# A lower bound from separate bonds, with squares for the couplings between them: one Si=Si bond of disilene

Disilene (H₄Si₂, SMILES [SiH2]=[SiH2], with its heavy atoms numbered from the left). Bond lengths in Å: Si1–Si2 2.20. We keep 4 electrons in 4 atom-centred combinations of RHF/6-31G* orbitals, and freeze the other 28. They are 1 = sp(Si1→Si2), 2 = sp(Si2→Si1), 3 = sp(Si1), 4 = sp(Si2). Only the Coulomb integrals (pp|qq) and the larger exchange integrals (pq|pq) are kept, and the mean field of the others is included in h.

H = Σ h_pq E_pq + ½ Σ (pq|rs) (E_pq E_rs − δ_qr E_ps), where E_pq = a†_p↑ a_q↑ + a†_p↓ a_q↓. It is defined by these rounded integrals, in millihartree, with h_pq = h_qp and (pq|rs) = (qp|rs) = (rs|pq). Any others are zero.
h11 = −1328, h22 = −1328, h33 = −1104, h44 = −1104, h12 = −278, h13 = −61, h14 = −4, h23 = −4, h24 = −61, h34 = 70
(11|11) = 488, (11|22) = 343, (11|33) = 358, (11|44) = 247, (22|22) = 488, (22|33) = 247, (22|44) = 358, (33|33) = 397, (33|44) = 193, (44|44) = 397
(13|13) = 42, (24|24) = 42

Proved bounds are rounded outwards, the gaps between them come from the printed numbers, and a number after “at most” is rounded up. Means, estimates and other approximate numbers below are rounded one at a time, so a list of them can miss its exact total in the last digit, and one that shows as zero may just be small. The bounds and gains that are used to compare choices come from unrounded coefficients, so a proof with rounded ones can differ from them. Choices that are combined are tuned again together, so their gains do not simply add.

The aim is to bound the lowest energy E of 4 electrons from below, while solving nothing larger than two orbitals. Write E12 for E_pq with p = 1 and q = 2, n1 = E11, T12 = E12 + E21, d1 = n1 (n1 − 1)/2 for double occupation, and |X|² = X†X.

An exchange integral K = (pq|pq) contributes −½ K n_p n_q − 2K S_p·S_q + K P_pq to H, where S_p is the spin in orbital p and P_pq = (E_pq² + E_qp²)/2 moves a pair. Between fragments, count its first term as part of the Coulomb repulsion.

## Choosing the fragments

Keep together pairs of orbitals that form bonds in the Hartree–Fock state, and give each fragment the number of electrons that it has there, rounded:
A: orbitals 1 and 2, joined by h12 = −278, with two electrons
B: orbitals 3 and 4, joined by h34 = 70, with two electrons
Solving each bond in the mean field of the rest gives occupations near m = (1, 1, 1, 1). The potential that these put on each orbital from the other fragments is (584, 584, 584, 584). Measure each fragment's excess of electrons Q, and each bond's dipole D, from them:
QA = n1 + n2 − 2, QB = n3 + n4 − 2
DA = (n1 − n2)/2, DB = (n3 − n4)/2

Then, with the mean field's double counting as the constant,
H = −1168 + HA + HB + W − 61 T13 − 4 T14 − 4 T23 − 61 T24 − 84 S1·S3 + 42 P13 − 84 S2·S4 + 42 P24
HA = −744 n1 − 744 n2 + 488 d1 + 488 d2 + 343 n1 n2 − 278 T12
HB = −520 n3 − 520 n4 + 397 d3 + 397 d4 + 193 n3 n4 + 70 T34
W = 292 QA QB + 180 DA DB

## A trial state

Each bond's lowest singlet comes from a 3 × 3 matrix. With the electrons created in the order of their orbitals, up before down, the fragments' states are close to
φA = 44|20⟩ + 50|↑↓⟩ − 50|↓↑⟩ + 44|02⟩, with ⟨HA⟩ ≈ −1633.2 and ⟨DA²⟩ ≈ 0.44
φB = −25|20⟩ + 50|↑↓⟩ − 50|↓↑⟩ − 25|02⟩, with ⟨HB⟩ ≈ −918.2 and ⟨DB²⟩ ≈ 0.20
From the unrounded means, their product Φ has an energy of about −3719.4. Mixing in a little of what the couplings do to it, in amounts that are tuned numerically with the whole of H, gives
ψ = (1 − 0.2 DA DB + 0.07 E13 − 0.07 E14 − 0.07 E23 + 0.07 E24 + 0.07 E31 + 0.07 E32 + 0.07 E41 + 0.07 E42) Φ
and summing exactly over its determinants shows that E ≤ −3753.9.

## A first bound

Each T lies between −2 and 2, so the hops between fragments contribute at least −260. Each P_pq − 2 S_p·S_q is at least −1, as its two parts act on different occupations, so the exchange contributes at least −84. W has only cross terms, and since 2xy ≥ −x² − y², it becomes a sum of squares once enough of each Q² and D² is added. What is added is subtracted from that fragment's Hamiltonian. The amounts are tuned numerically. A Q² costs nothing so long as the fragment still prefers its own number of electrons, but a D² costs its mean value, so the tuning keeps those small.

Completing squares exactly, with the last Q eliminated, confirms that
W + 226 QA² + 67 QB² + 77 DA² + 107 DB² ≥ 0.
Subtract from each fragment's Hamiltonian all the terms that were added for it to complete squares, and also μQ, with μ = −129, which changes nothing as the Q add up to zero. Its lowest levels with each number of electrons, rounded down, are then these.

| fragment | 0 | 1 | 2 | 3 | 4 |
| --- | --- | --- | --- | --- | --- |
| A | −1162.0 | −1396.3 | −1668.1 | −1452.3 | −1274.0 |
| B | −526.0 | −812.8 | −946.7 | −811.8 | −524.0 |

Adding the lowest of each gives E ≥ −1168 − 260 − 84 − 1668.1 − 946.7 = −4126.8.

The lower bound is at most 372.9 below the upper bound. Evaluating each nonnegative part in ψ shows where that slack lies.

| part | slack |
| --- | --- |
| the bound on the hops | 201.2 |
| the bound on the exchange | 87.4 |
| the quadratic form | 49.0 |
| fragment A, above its lowest level | 19.1 |
| fragment B, above its lowest level | 16.1 |
| rounding of the total and of the rows above | 0.1 |

## What to improve

The couplings lower the energy from Φ to ψ by only about 34.5, as they act at second order, while this bound pays for them at first order. The cure is to use squares whose large part gives zero on Φ.

For the hops, it may help to use each bond's bonding and antibonding orbitals, which are nearly full and nearly empty unless the bond is stretched. Name them after the bond, with a star for antibonding. Before normalizing, simple ones are
A = (1, 1) and A* = (1, −1) on orbitals 1 and 2, with ⟨nA*⟩ ≈ 0.01 in φA
B = (1, −1) and B* = (1, 1) on orbitals 3 and 4, with ⟨nB*⟩ ≈ 0.20 in φB
Between the normalized orbitals, the hops are
−65 T(A, B*) − 57 T(A*, B)

With the best coefficients, better squares would gain this much (computed, not proved).

| better squares for | gain |
| --- | --- |
| the hops as they stand | 125.7 |
| the hops in terms of bonding and antibonding orbitals | 188.5 |
| the exchange | 69.7 |
| the dipoles | 57.1 |

Combined with the exchange and the dipoles, the two ways of treating the hops would gain about 190.3 and 249.7 in all, when tuned together. Treat the hops in terms of bonding and antibonding orbitals, the exchange and the dipoles.

Besides rounding, two things can make a proof fall short: its tuning leaves safety margins, and it doesn't split a coupling between two fragments if either unrounded part would be under a fifth of it.

## Squares for the charge transfer

Let [Q > 0] and [Q < 0] project on too many and too few electrons in the fragment of orbital p. Removing an electron from p either starts from Q > 0 or ends at Q < 0, so, summing over spin,
|α a_p [Q > 0] + τ a_q|²/α + |α′ a_p† [Q < 0] − τ a_q†|²/α′ = τ T_pq + α n_p [Q > 0] + (τ²/α) n_q + α′ (2 − n_p) [Q < 0] + (τ²/α′)(2 − n_q).
The terms with α and α′ act only on ionized fragments, whose levels have room to come down. A hop's coefficient can be split into a part τ for each of its ends, to use the room in both fragments. With tuned values, and rounding up,
−41 T(A, B*) + 36.4 nA [QA > 0] + 46.3 nB* + 101(2 − nA) [QA < 0] + 16.7(2 − nB*) ≥ 0
−24 T(A, B*) + 55 nB* [QB > 0] + 10.5 nA + 15.2(2 − nB*) [QB < 0] + 38(2 − nA) ≥ 0
−37.5 T(A*, B) + 82.9 nA* [QA > 0] + 17 nB + 41.5(2 − nA*) [QA < 0] + 33.9(2 − nB) ≥ 0
−19.5 T(A*, B) + 15.3 nB [QB > 0] + 25 nA* + 44(2 − nB) [QB < 0] + 8.7(2 − nA*) ≥ 0

## Squares for the exchange

The spin S_p of one orbital in a bond turns the bond's singlet into its triplet. So does the anti-Hermitian spin current S_pq − S_qp, where S_pq = ½ a_p† σ a_q with σ the Pauli matrices. A combination Y of the two annihilates the singlet if, apart from its sign, the current's coefficient is the covalent amplitude divided by the sum of the ionic ones. Rounding that gives
Y1 = S1 − 0.57(S12 − S21)
Y2 = S2 + 0.57(S12 − S21)

For a spin S_r in another fragment, summing over components, |α Y_p + ½ τ S_r|²/α = τ S_p·S_r + α |Y_p|² + (τ²/4α) S_r², and α can grow until an excited level of p's fragment comes down to its ground state. With tuned values, and rounding up,
−84 S1·S3 + 95.8|Y1|² + 18.5 S3² ≥ 0
−84 S2·S4 + 95.8|Y2|² + 18.5 S4² ≥ 0

Removing a pair from orbital p, with b_p = a_p↓ a_p↑, either starts from Q > 0 in its fragment or ends at Q < −1. With brackets for the projectors on these, and e_p = 1 − n_p + d_p for an empty orbital, the squares |α b_p [Q > 0] + τ b_q|²/α + |α′ b_p† [Q < −1] + τ b_q†|²/α′ give, after rounding up,
32 P13 + 33.1 d1 [QA > 0] + 31 d3 + 71 e1 [QA < −1] + 14.5 e3 ≥ 0
10 P13 + 13 d3 [QB > 0] + 7.7 d1 + 57 e3 [QB < −1] + 1.8 e1 ≥ 0
32 P24 + 33.1 d2 [QA > 0] + 31 d4 + 71 e2 [QA < −1] + 14.5 e4 ≥ 0
10 P24 + 13 d4 [QB > 0] + 7.7 d2 + 57 e4 [QB < −1] + 1.8 e2 ≥ 0

## Squares for the dispersion

Give half of each product of two dipoles to each of its bonds. The terms of W with a dipole are then Σ D V, where the fields are
VA = 90 DB
VB = 90 DA
D doesn't vanish on a bond's state φ, but the anti-Hermitian current E_pq − E_qp excites φ in nearly the same way. So R = D + y (E_pq − E_qp) nearly annihilates it, when y minimizes the length of Rφ:
RA = DA − 0.44(E12 − E21), with ⟨|RA|²⟩ ≈ 0.000 in φA
RB = DB + 0.25(E34 − E43), with ⟨|RB|²⟩ ≈ 0.000 in φB
The current drops out of the cross term of the square w |R + V/2w|² = w |R|² + D V + V²/4w, because it commutes with V. That replaces D V by −V²/4w, a polarization energy, and subtracts w |R|² from the bond's Hamiltonian. So w can grow until that brings one of the bond's other levels down to φ. Tuning all the coefficients together gives w = 305 for A and w = 103 for B. What is left of W is its terms with two Q, which we call W′.

## The improved bound

Completing squares exactly, with the last Q eliminated, confirms that
W′ − VA²/1220 − VB²/412 + 208 QA² + 85 QB² + 20 DA² + 7 DB² ≥ 0.
Subtract from each fragment's Hamiltonian all the terms that were added for it to complete squares, and also μQ, with μ = −156, which changes nothing as the Q add up to zero. Its lowest levels with each number of electrons, rounded down, are then these.

| fragment | 0 | 1 | 2 | 3 | 4 |
| --- | --- | --- | --- | --- | --- |
| A | −1668.0 | −1680.5 | −1685.3 | −1682.0 | −1539.2 |
| B | −1014.6 | −1026.3 | −1029.5 | −1024.7 | −897.2 |

Adding the lowest of each gives E ≥ −1168 − 1685.3 − 1029.5 = −3882.8.

The lower bound is at most 128.9 below the upper bound. Evaluating each nonnegative part in ψ shows where that slack lies.

| part | slack |
| --- | --- |
| the squares for T(A, B*) | 39.3 |
| the squares for T(A*, B) | 36.3 |
| the squares for S1·S3 | 13.0 |
| the squares for P13 | 8.6 |
| the squares for S2·S4 | 13.0 |
| the squares for P24 | 8.6 |
| the square with RA | 0.3 |
| the square with RB | 6.3 |
| the quadratic form | 0.3 |
| fragment A, above its lowest level | 0.8 |
| fragment B, above its lowest level | 2.3 |
| rounding of the total and of the rows above | 0.1 |

## Result

So −3882.8 ≤ E ≤ −3753.9 is proved for this Hamiltonian. The window is 128.9 millihartree wide. Diagonalizing in floating point gives E ≈ −3755.8, which isn't part of the proof.

# The same method for 4 electrons in 4 orbitals of cyclopropanol with its C3–C4 bond stretched to 2.30 Å

Cyclopropanol (C₃H₆O, SMILES OC1CC1, with its heavy atoms numbered from the left), with its C3–C4 bond stretched from 1.50 to 2.30 Å. Bond lengths in Å: C2–C4 1.50. We keep 4 electrons in 4 atom-centred combinations of RHF/6-31G orbitals, and freeze the other 28. They are 1 = sp(C2→C4), 2 = sp(C4→C2), 3 = sp(C3), 4 = p(C4). Only the Coulomb integrals (pp|qq) and the larger exchange integrals (pq|pq) are kept, and the mean field of the others is included in h.

H = Σ h_pq E_pq + ½ Σ (pq|rs) (E_pq E_rs − δ_qr E_ps), where E_pq = a†_p↑ a_q↑ + a†_p↓ a_q↓. It is defined by these rounded integrals, in millihartree, with h_pq = h_qp and (pq|rs) = (qp|rs) = (rs|pq). Any others are zero.
h11 = −1567, h22 = −1635, h33 = −1247, h44 = −1459, h12 = −419, h13 = 92, h14 = −79, h23 = −7, h24 = 62, h34 = 80
(11|11) = 790, (11|22) = 479, (11|33) = 293, (11|44) = 374, (22|22) = 781, (22|33) = 225, (22|44) = 554, (33|33) = 587, (33|44) = 258, (44|44) = 537
(24|24) = 55

The aim is to bound the lowest energy E of 4 electrons from below, while solving nothing larger than two orbitals.

## Choosing the fragments

Keep together pairs of orbitals that form bonds in the Hartree–Fock state, and give each fragment the number of electrons that it has there, rounded:
A: orbitals 1 and 2, joined by h12 = −419, with two electrons
B: orbitals 3 and 4, joined by h34 = 80, with two electrons
Solving each bond in the mean field of the rest gives occupations near m = (1, 1, 1.1, 0.9). The potential that these put on each orbital from the other fragments is (658.9, 721.35, 518, 900.5). Measure each fragment's excess of electrons Q, and each bond's dipole D, from them:
QA = n1 + n2 − 2, QB = n3 + n4 − 2
DA = (n1 − n2)/2, DB = (n3 − n4)/2 − 0.1

Then, with the mean field's double counting as the constant,
H = −1380.25 + HA + HB + W + 92 T13 − 79 T14 − 7 T23 + 62 T24 − 110 S2·S4 + 55 P24
HA = −908.1 n1 − 913.65 n2 + 790 d1 + 781 d2 + 479 n1 n2 − 419 T12
HB = −729 n3 − 558.5 n4 + 587 d3 + 537 d4 + 258 n3 n4 + 80 T34
W = 354.625 QA QB − 191.25 QA DB − 42.25 QB DA + 220.5 DA DB

## A trial state

Each bond's lowest singlet comes from a 3 × 3 matrix. With the electrons created in the order of their orbitals, up before down, the fragments' states are close to
φA = 41|20⟩ + 50|↑↓⟩ − 50|↓↑⟩ + 43|02⟩, with ⟨HA⟩ ≈ −2041.3 and ⟨DA²⟩ ≈ 0.41
φB = −34|20⟩ + 50|↑↓⟩ − 50|↓↑⟩ − 15|02⟩, with ⟨HB⟩ ≈ −1107.8 and ⟨DB²⟩ ≈ 0.20
From the unrounded means, their product Φ has an energy of about −4529.6. Mixing in a little of what the couplings do to it, in amounts that are tuned numerically with the whole of H, gives
ψ = (1 − 0.17 DA DB − 0.04 E13 + 0.13 E14 + 0.03 E23 − 0.16 E24 − 0.06 E31 − 0.06 E32) Φ
and summing exactly over its determinants shows that E ≤ −4574.8.

## A first bound

Each T lies between −2 and 2, so the hops between fragments contribute at least −480. Each P_pq − 2 S_p·S_q is at least −1, as its two parts act on different occupations, so the exchange contributes at least −55.

Completing squares exactly, with the last Q eliminated, confirms that
W + 481 QA² + 216 QB² + 105 DA² + 158 DB² ≥ 0.
Subtract from each fragment's Hamiltonian all the terms that were added for it to complete squares, and also μQ, with μ = −74, which changes nothing as the Q add up to zero. Its lowest levels with each number of electrons, rounded down, are then these.

| fragment | 0 | 1 | 2 | 3 | 4 |
| --- | --- | --- | --- | --- | --- |
| A | −2072.0 | −1911.2 | −2086.1 | −1841.5 | −1932.5 |
| B | −1013.6 | −1080.8 | −1149.8 | −1127.9 | −1136.6 |

Adding the lowest of each gives E ≥ −1380.25 − 480 − 55 − 2086.1 − 1149.8 = −5151.15.

The lower bound is at most 576.4 below the upper bound.

| part | slack |
| --- | --- |
| the bound on the hops | 403.8 |
| the bound on the exchange | 55.8 |
| the quadratic form | 85.5 |
| fragment A, above its lowest level | 16.8 |
| fragment B, above its lowest level | 14.3 |
| rounding of the total and of the rows above | 0.2 |

## What to improve

The couplings lower the energy from Φ to ψ by only about 45.2, as they act at second order, while this bound pays for them at first order.

For the hops, it may help to use each bond's bonding and antibonding orbitals, which are nearly full and nearly empty unless the bond is stretched. Before normalizing, simple ones are
A = (1, 1) and A* = (1, −1) on orbitals 1 and 2, with ⟨nA*⟩ ≈ 0.02 in φA
B = (4, −3) and B* = (3, 4) on orbitals 3 and 4, with ⟨nB*⟩ ≈ 0.22 in φB
Between the normalized orbitals, the hops are
(391/√50) T(A, B) + (187/√50) T(A, B*) + (819/√50) T(A*, B) − (267/√50) T(A*, B*)

With the best coefficients, better squares would gain this much (computed, not proved).

| better squares for | gain |
| --- | --- |
| the hops as they stand | 108.7 |
| the hops in terms of bonding and antibonding orbitals | 340.8 |
| the exchange | 43.1 |
| the dipoles | 70.2 |

Combined with the exchange and the dipoles, the two ways of treating the hops would gain about 213.4 and 401.8 in all, when tuned together. Treat the hops in terms of bonding and antibonding orbitals, the exchange and the dipoles.

## Squares for the hops that Pauli's principle blocks

A hop τ T between two nearly full orbitals p and q can hardly act. Summing over spin, |α a_p† − τ a_q†|²/α = τ T_pq + α (2 − n_p) + (τ²/α)(2 − n_q), in which both new terms nearly vanish on Φ. Between two nearly empty orbitals, use |α a_p + τ a_q|²/α in the same way. With α tuned, and rounding up,
(391/√50) T(A, B) + 98.4(2 − nA) + 31.1(2 − nB) ≥ 0
−(267/√50) T(A*, B*) + 79.3 nA* + 18 nB* ≥ 0

Bond B doesn't fit that premise well: 2 − nB and nB* both have a mean of about 0.22 in Φ, so its terms don't nearly vanish, and its squares, though still valid, can leave more slack.

## Squares for the charge transfer

With tuned values, and rounding up,
(63/√50) T(A, B*) + 14 nA [QA > 0] + 5.7 nB* + 15(2 − nA) [QA < 0] + 5.3(2 − nB*) ≥ 0
(124/√50) T(A, B*) + 34 nB* [QB > 0] + 9.1 nA + 17.7(2 − nB*) [QB < 0] + 17.4(2 − nA) ≥ 0
(481/√50) T(A*, B) + 146 nA* [QA > 0] + 31.7 nB + 91(2 − nA*) [QA < 0] + 50.9(2 − nB) ≥ 0
(338/√50) T(A*, B) + 33.2 nB [QB > 0] + 68.9 nA* + 97.4(2 − nB) [QB < 0] + 23.5(2 − nA*) ≥ 0

## Squares for the exchange

The spin S_p of one orbital in a bond turns the bond's singlet into its triplet. So does the anti-Hermitian spin current S_pq − S_qp, where S_pq = ½ a_p† σ a_q with σ the Pauli matrices. A combination Y of the two annihilates the singlet if, apart from its sign, the current's coefficient is the covalent amplitude divided by the sum of the ionic ones. Rounding that gives
Y2 = S2 + 0.6(S12 − S21)

With tuned values, and rounding up,
−110 S2·S4 + 109|Y2|² + 27.8 S4² ≥ 0

Removing a pair from orbital p, with b_p = a_p↓ a_p↑, either starts from Q > 0 in its fragment or ends at Q < −1. With brackets for the projectors on these, and e_p = 1 − n_p + d_p for an empty orbital, the squares |α b_p [Q > 0] + τ b_q|²/α + |α′ b_p† [Q < −1] + τ b_q†|²/α′ give
36 P24 + 29.6 d2 [QA > 0] + 43.8 d4 + 161 e2 [QA < −1] + 8.1 e4 ≥ 0
19 P24 + 35 d4 [QB > 0] + 10.4 d2 + 389 e4 [QB < −1] + e2 ≥ 0

## Squares for the dispersion

The terms of W with a dipole are then Σ D V, where the fields are
VA = −42.25 QB + 110.25 DB
VB = −191.25 QA + 110.25 DA
D doesn't vanish on a bond's state φ, but the anti-Hermitian current E_pq − E_qp excites φ in nearly the same way. So R = D + y (E_pq − E_qp) nearly annihilates it, when y minimizes the length of Rφ:
RA = DA − 0.42(E12 − E21), with ⟨|RA|²⟩ ≈ 0.000 in φA
RB = DB + 0.24(E34 − E43), with ⟨|RB|²⟩ ≈ 0.016 in φB
Tuning all the coefficients together gives w = 311 for A and w = 191 for B.

## The improved bound

Completing squares exactly, with the last Q eliminated, confirms that
W′ − VA²/1244 − VB²/764 + 344 QA² + 83 QB² + 54 DA² + 19 DB² ≥ 0.
Subtract from each fragment's Hamiltonian all the terms that were added for it to complete squares, and also μQ, with μ = −45, which changes nothing as the Q add up to zero. Its lowest levels with each number of electrons, rounded down, are then these.

| fragment | 0 | 1 | 2 | 3 | 4 |
| --- | --- | --- | --- | --- | --- |
| A | −2118.6 | −2130.7 | −2135.7 | −2129.4 | −2117.1 |
| B | −1226.0 | −1235.6 | −1239.3 | −1235.2 | −987.1 |

Adding the lowest of each gives E ≥ −1380.25 − 2135.7 − 1239.3 = −4755.25.

The lower bound is at most 180.5 below the upper bound.

| part | slack |
| --- | --- |
| the squares for T(A, B) | 7.7 |
| the squares for T(A, B*) | 27.5 |
| the squares for T(A*, B) | 67.2 |
| the squares for T(A*, B*) | 6.2 |
| the squares for S2·S4 | 17.4 |
| the squares for P24 | 6.9 |
| the square with RA | 0.5 |
| the square with RB | 8.5 |
| the quadratic form | 18.5 |
| fragment A, above its lowest level | 1.6 |
| fragment B, above its lowest level | 18.4 |
| rounding of the total and of the rows above | 0.1 |

## Result

So, rounding outwards, −4755.3 ≤ E ≤ −4574.8 is proved for this Hamiltonian. The window is 180.5 millihartree wide. Diagonalizing in floating point gives E ≈ −4577.1, which isn't part of the proof.